Spin conditions in density-matrix bounds: KP, (6e, 8o)

The bond length is set to 3.06 Å. H is the Coulomb Hamiltonian of 6 electrons in the 8 natural orbitals of a CASSCF/def2-SVP solution, averaged equally over ³A₂ and ¹A₂, with 14 inner orbitals (8 a₁, 3 b₁, 3 b₂) kept full. This finite model is defined by its integrals in double precision, and its lower bounds say nothing about the continuum.

Orbitals (C2v labels; main atomic weights; outer means beyond the valence shells):
1 (a₁): σ on P; P 3s 45%, P 3p 41%
2 (a₁): σ on P; P 3p 48%, P 3s 47%
3 (b₁), 4 (b₂): P 3pπ
5 (a₁): outer P dσ
6 (a₁): outer P dδ
7 (b₁), 8 (b₂): outer P dπ

The determinant Φ with occupations |22110000⟩ and unpaired spins up lies at −939.6733 hartree. E is H's lowest triplet eigenvalue, in millihartree (mEh) from there, and −E will be called the correlation energy. How much does each way of imposing the spin tighten the lower bound, and can the bounds order the triplet and the singlet of this H?

Energy bounds are rounded outwards (lower ones down, upper ones up). The gaps and percentages that follow come from the printed numbers.

⟨H⟩ is linear in the one- and two-electron density matrices (the moments), so its minimum under conditions that every state obeys is a lower bound, here certified in interval arithmetic. The minimizing moments are called the optimum. With annihilators a, occupations n = a†a and their total N, ⟨B†B⟩ ≥ 0 for any linear combination B of monomials aa (D), a†a† (Q) or a†a (G). For aaa (T1) or a†aa (T2), the three-electron terms cancel in ⟨B†B + BB†⟩ ≥ 0. T2′ is ⟨B†B + CC†⟩ ≥ 0, where C is of type a†aa and B adds single annihilators to it.

Full CI (384 ³A₂ functions) gives a state Ψ with the leading weights |22110000⟩ 0.965, |12110100⟩ 0.0033, |20112000⟩ 0.0032, |21110100⟩ 0.0031, |12111000⟩ 0.0022, |20210010⟩ 0.0021 and occupations 1.982, 1.965, 1.000, 1.000, 0.016, 0.010, 0.013, 0.013. Ψ proves E ≤ −49.308 and is numerically exact, so a lower bound's gap to that is its own slack. The lowest singlet (¹A₂, led by |22110000⟩ 0.960, |12110100⟩ 0.0075) is at most −14.384, the lowest quintet (⁵A₂, led by |21111000⟩ 0.675, |12111000⟩ 0.298) is at most 455.9 and the lowest septet (⁷B₂, led by |11111010⟩ 0.985, |11110110⟩ 0.013) is at most 1174.5.

With only ⟨X(N − 6)⟩ = 0, for X = 1 or a†a, every spin is admitted. ⟨X(S_z − 1)⟩ = 0 admits every S ≥ 1. ⟨S²⟩ = 2 on spin-averaged moments admits mixtures, such as 2/3 singlet and 1/3 quintet (2/3×0 + 1/3×6 = 2). Those trial states give 2/3×(−14.384) + 1/3×455.9 ≈ 142.4, which is above E, so this mixture does no harm. One can also fix ⟨S²⟩ together with any S_z of the triplet. In the top component, S_z = 1, which is Ψ's and has 4 ↑ and 2 ↓ electrons, ⟨S₋S₊⟩ = 2 − 1×2 = 0, so ⟨XS₊⟩ = 0 as well.

Lower bounds on E, with gaps over the correlation energy (– was not run):
imposed | moments | DQG | DQG+T1 | DQG+T1+T2′ | seconds | ⟨S²⟩ at DQG
no spin | 352 | −81.1 (64%) | −73.1 (48%) | −50.612 (2.6%) | 0.2/0.4/2.2 | 1.93
S², averaged | 352 | −80.0 (62%) | −68.07 (38%) | −50.337 (2.1%) | 0.1/0.3/2.1 | 2.00
S_z = 1 alone | 876 | −60.41 (23%) | −53.84 (9.2%) | – | 0.8/1.5 | 2.02
S², S_z = 0 | 876 | −77.3 (57%) | −65.39 (33%) | – | 0.7/1.4 | 2.00
S², S_z = 1, S₊ | 876 | −59.70 (21%) | −53.77 (9.0%) | −49.440 (0.27%) | 0.8/1.5/11 | 2.00

The top component closes 66% of the averaged DQG gap.

With S_z = 1 alone, the DQG optimum breaks ⟨XS₊⟩ = 0 for X = a†₃↓a₃↑.
term of XS₊ | Ψ | that optimum
a†₁↑a†₃↓a₃↑a₁↓ | −0.001 | 0.000
a†₂↑a†₃↓a₃↑a₂↓ | 0.000 | 0.001
n₃↓ − n₃↑n₃↓ | 0.004 | 0.011
a†₃↓a†₄↑a₄↓a₃↑ | −0.002 | 0.001
a†₃↓a†₅↑a₅↓a₃↑ | −0.001 | −0.001
a†₃↓a†₆↑a₆↓a₃↑ | 0.000 | −0.001
a†₃↓a†₇↑a₇↓a₃↑ | 0.000 | 0.000
a†₃↓a†₈↑a₈↓a₃↑ | 0.000 | 0.000
sum | 0.000 | 0.011

Even in the top component, the DQG optimum violates T1, for example on orbitals 3, 4 [P 3pπ] and 6 [outer P dδ]. For B = a₆↑a₄↑a₃↑ (braces are anticommutators), {B†, B} = n₃↑n₄↑n₆↑ + (1−n₃↑)(1−n₄↑)(1−n₆↑) = 1 − n₃↑ − n₄↑ − n₆↑ + n₃↑n₄↑ + n₃↑n₆↑ + n₄↑n₆↑ has the mean 0.001 in Ψ, but −0.003 in that optimum. Alone, this inequality gives E ≥ −59.53, closing 1.6% of the gap.

There too, the DQG optimum violates T2, for example on orbitals 3, 4 [P 3pπ] and 6 [outer P dδ]. Take B₁ = a†₄↓a₆↑a₃↑ and B₂ = a†₃↓a₆↑a₄↑.
rounded mean of | Ψ | DQG
{B₁†, B₁} = n₃↑(1−n₄↓)n₆↑ + (1−n₃↑)n₄↓(1−n₆↑) = n₄↓ − n₃↑n₄↓ + n₃↑n₆↑ − n₄↓n₆↑ | 0.0017 | 0.0000
{B₂†, B₂} = (1−n₃↓)n₄↑n₆↑ + n₃↓(1−n₄↑)(1−n₆↑) | 0.0017 | 0.0000
{B₁†, B₂} = −[n₆↑ + (1−n₆↑)]a†₃↑a†₃↓a₄↓a₄↑ = −a†₃↑a†₃↓a₄↓a₄↑ | 0.0000 | 0.0035
In the last column B₁ has a mean square of about zero, which by Cauchy–Schwarz leaves no room for such a cross term. For B = B₁ − B₂, ⟨B†B + BB†⟩ = 0.0000 + 0.0000 − 2×0.0035 = −0.0070, against 0.0034 in Ψ. Alone, this 2×2 block gives E ≥ −59.61, closing 0.9% of the gap.

With averaged moments, the DQG optimum violates T1, for example on orbitals 3 [P 3pπ] and 6 [outer P dδ]. For B = a₆↑a₃↓a₃↑, {B†, B} = n₃↑n₃↓n₆↑ + (1−n₃↑)(1−n₃↓)(1−n₆↑) = 1 − n₃↑ − n₃↓ − n₆↑ + n₃↑n₃↓ + n₃↑n₆↑ + n₃↓n₆↑ has the mean 0.004 in the averaged Ψ, but −0.004 in that optimum.

The singlet is bounded with averaged moments and ⟨S²⟩ = 0. With the top component's bounds and the two trial energies, that encloses its height above the triplet.
conditions | singlet ≥ | at least | at most
DQG | −38.0 | −38.0 − (−49.308) = 11.308 | −14.384 − (−59.70) = 45.316
DQG+T1 | −30.61 | −30.61 − (−49.308) = 18.698 | −14.384 − (−53.77) = 39.386
DQG+T1+T2′ | −15.126 | −15.126 − (−49.308) = 34.182 | −14.384 − (−49.440) = 35.056
DQG proves that the triplet is the lower of the two in these orbitals, and the last rung pins the splitting to a width of 0.874, or 2.5% of the trial energies' difference.